Weighted clusters for a compass–Heisenberg-type model on the bilayer honeycomb lattice, K = (1, 1, 1), J = −0.1

Spins 1/2 with Pauli matrices σ = (X, Y, Z) sit on the infinite bilayer honeycomb lattice. Its 2D cell has four sites (A1, A2, B1, B2), and B2(−1,0) is B2 shifted by (−1,0) cells. Each cell's eight bonds form three symmetry classes:
class 1, K₁ = 1: x-bond A1–B2; z-bond A2–B1 (in a layer, making dimers)
class 2, K₂ = 1: y-bonds A1–B2(−1,0), A1–B2(0,−1), A2–B1(1,0), A2–B1(0,1) (in a layer, making chains)
class 3, K₃ = 1: x-bond A2–B2; z-bond A1–B1 (rungs, making dimers)
H = Σ K σᵞᵢσᵞⱼ + J Σ σᵢ·σⱼ counts each bond once, with J = −0.1. Here γ is the bond's own axis. Bound the ground-state energy per site, e.

Bounds are rounded outwards (lower ones down, upper ones up). Unless stated otherwise, gaps and percentages come from the printed numbers.

Let k₁, k₂, k₃ be the means of ⟨σᵞσᵞ⟩ over each class and c₁, c₂, c₃ those of ⟨σ·σ⟩ over each class. Then e = 0.5 k₁ + k₂ + 0.5 k₃ − 0.05 c₁ − 0.1 c₂ − 0.05 c₃. A symmetry that permutes the bonds' axes permutes X, Y and Z with them, by a rotation that includes time reversal if the permutation is odd. One bond is diagonal in Bell states, with levels −0.7, −1.1, 0.9, 0.9. Term by term, e ≥ −2 × 1.1 = −2.2000.

Any state bounds e from above. These repeat a unit along the given cell vectors, perhaps with commuting or disjoint gates on top, so that interval arithmetic can evaluate them on the infinite lattice.
optimized unit | repeated by | e ≤
eight unentangled spins | (1,1) (1,−1) | −1 + 10⁻⁶
eight spins with 16 commuting gates exp(−iθSᶻSᶻ), one a bond, in local axes | (1,1) (1,−1) | −1.1343
one 16-site cluster | (2,0) (0,2) | −1.1211
one 16-site cluster joined by four 3-site gates | (2,0) (0,2) | −1.1407

For Anderson's cluster bound, spread one cell's total couplings, 2 for k₁, 4 for k₂, 2 for k₃, −0.2 for c₁, −0.4 for c₂ and −0.2 for c₃, over the matching terms in a cluster, to make an operator W. Averaged over its symmetry copies, ⟨W⟩ = 4e in the ground state, so e ≥ λ/4 for its lowest eigenvalue λ. The weights can be tuned, and other terms added with weights that cancel over equivalent places, since neither changes that average. These are five of 35 clusters tried with tuned weights, each the best trade-off of bound and simplicity in its size range, except III, picked as a weaker contrast:
I, a class-2 bond with four of its six neighbours: A1, B2(−1,0), A2(−1,0), B1, B2(0,−1), B2
II, a class-2 bond with five of its six neighbours and one further site: A1, B2(−1,0), A2(−1,0), B1, B2(0,−1), A1(−1,0), B2, A2(0,−1)
III, a square with four of its eight neighbours: A1, B1, A2, B2, A1(1,0), A1(0,1), A2(−1,0), A2(0,−1)
IV, B1 with its four neighbours and six further sites: B1, A2, A1, B2, A2(−1,0), A2(0,−1), B1(−1,0), B1(0,−1), A2(−1,−1), B2(−1,0), B2(0,−1)
V, a class-3 bond with its six neighbours and five further sites: A2, B2, A1, B1, A1(1,0), A1(0,1), B1(1,0), B1(0,1), A2(1,0), A2(0,1), B1(1,1), B2(1,−1), B2(−1,1)

The table has certified lower bounds on e, with the number of free weights in brackets. The gap is from a row's best bound to the best trial state's energy, relative to that energy's magnitude, 1.1407.
cluster | sites | bonds by class | equal weights | tuned weights | added pair terms | added four-site terms | gap | seconds
I | 6 | 1+3+2 | −1.3039 | −1.2274 (6) | −1.2111 (21) | −1.2092 (68) | 6.0% | 0.2
II | 8 | 2+4+3 | −1.3156 | −1.1961 (12) | −1.1771 (44) | not run | 3.2% | 0.7
III | 8 | 2+4+2 | −1.2677 | none free | −1.2570 (1) | none free | 10% | 0.3
IV | 11 | 4+6+4 | −1.2744 | −1.1719 (12) | −1.1565 (49) | not run | 1.4% | 8
V | 13 | 4+8+4 | −1.2999 | −1.1763 (14) | −1.1520 (71) | not run | 0.99% | 66
On V, tuned weights close 78% of the gap from −1.2999 and added pair terms 15%. The 6 sites of I beat the 8 of III by 0.0478.

Number the sites of IV from 1 to 11. Each row's terms share its weight evenly.
for | terms | equal weight | mean in a ground state of that W | tuned weight
k₁ | 1–2 | 0.5 | −0.339 | 0.86
k₁ | 3–4 | 0.5 | −0.359 | 0.42
k₁ | 5–7, 6–8 | 1 | −0.364 | 0.72
k₂ | 1–5, 1–6 | 4/3 | −0.758 | 2.97
k₂ | 3–10, 3–11 | 4/3 | −0.806 | 0.97
k₂ | 7–9, 8–9 | 4/3 | −0.907 | 0.06
k₃ | 1–3 | 0.5 | −0.284 | 1.06
k₃ | 2–4 | 0.5 | −0.904 | 0.06
k₃ | 5–10, 6–11 | 1 | −0.427 | 0.88
c₁ | 1–2 | −0.05 | 0.128 | −0.16
c₁ | 3–4 | −0.05 | 0.161 | −0.02
c₁ | 5–7, 6–8 | −0.1 | 0.779 | −0.02
c₂ | 1–5, 1–6 | −2/15 | −0.475 | −0.26
c₂ | 3–10, 3–11 | −2/15 | −0.518 | −0.14
c₂ | 7–9, 8–9 | −2/15 | −0.452 | 0
c₃ | 1–3 | −0.05 | 0.774 | −0.31
c₃ | 2–4 | −0.05 | 0.869 | 0.01
c₃ | 5–10, 6–11 | −0.1 | 0.870 | 0.1
Equal weights let k₃ be −0.904 on 2–4 but −0.284 on the equivalent 1–3. Tuning gives these two terms the weights 0.060 and 1.1, and both means become −0.327 in a mixture of the tuned W's lowest states. With these rounded weights, interval Cholesky factorization proves W ≥ −4.6888, so e ≥ −1.1722. The table's −1.1719 comes from a separate certificate, with the weights tuned to seven decimals.

That optimum still tells apart operators that the lattice makes equivalent. Added terms equalize the sets (a), (b) and (c) in turn, each the best of up to four tried, using six of the 37 further free weights.
set | added terms | mean just before its turn | weight
(a) | X₁X₄ | −0.072 | −0.08
(a) | Z₁Z₄ | −0.119 | −0.11
(a) | X₇X₁₀, X₈X₁₁ | −0.208 | 0.05
(a) | Z₇Z₁₀, Z₈Z₁₁ | 0.054 | 0.14
(b) | Y₃Y₇, Y₃Y₈ | −0.629 | 0.09
(b) | Y₄Y₅, Y₄Y₆ | −0.641 | 0.04
(b) | Y₉Y₁₀, Y₉Y₁₁ | −0.799 | −0.13
(c) | Y₂Y₅, Y₂Y₆ | −0.728 | −0.15
(c) | Y₅Y₉, Y₆Y₉ | −0.628 | 0.15
The 18 earlier weights are now 0.82, 0.48, 0.7, 2.88, 1.06, 0.06, 1.11, 0.07, 0.82, −0.18, −0.02, 0, −0.26, −0.14, 0, −0.33, −0.02, 0.15. With this rounding, W ≥ −4.6607, so e ≥ −1.1652, a gain of 0.007. With unrounded weights, the three steps bring 46%, 26% and 28% of the gain. The table's −1.1565 comes from a separate certificate, with all 49 free weights tuned to seven decimals.

The best lower bound is the table's entry for V with added pair terms, whose certificate isn't printed. So −1.1520 ≤ e ≤ −1.1407, which is 0.1407 to 0.1520 below the unentangled state's −1. Diagonalizing 16 sites with periods (2,0) (0,2) gives an uncertified −1.1453.
uncertified mean | optimum of cluster V | best trial state | difference × coefficient in e
k₁ | −0.3212 | −0.2640 | 0.0286
k₂ | −0.8177 | −0.8531 | −0.0354
k₃ | −0.2987 | −0.2676 | 0.0156
c₁ | 0.8450 | 0.9110 | −0.0033
c₂ | −0.5829 | −0.6908 | 0.0108
c₃ | 0.8060 | 0.9093 | −0.0052
The last column adds up to 0.0111, which differs from cluster V's gap of 0.0113 owing to rounding.

Retuning cluster IV, without added terms, at other values of J gives these bounds, beside some of its uncertified means:
J | e ≥ | c₁ | c₂ | c₃
−0.7 | −1.5763 | 0.77 | 0.34 | 0.58
−0.5 | −1.3951 | 0.75 | 0.11 | 0.63
−0.3 | −1.2582 | 0.72 | −0.11 | 0.64
0.1 | −1.4089 | −1.44 | −1.23 | −1.39
0.3 | −1.9585 | −1.43 | −1.40 | −1.39
0.7 | −3.1033 | −1.41 | −1.49 | −1.40
Used as a trial state at another J, the original ground state has energy e + (0.5 c₁ + c₂ + 0.5 c₃)(J + 0.1), which can't be below that row's bound. Since e ≤ −1.1407, J = 0.1 gives 0.5 c₁ + c₂ + 0.5 c₃ ≥ (−1.4089 + 1.1407)/0.2 ≥ −1.341 and J = −0.3 gives 0.5 c₁ + c₂ + 0.5 c₃ ≤ (−1.2582 + 1.1407)/(−0.2) ≤ 0.588.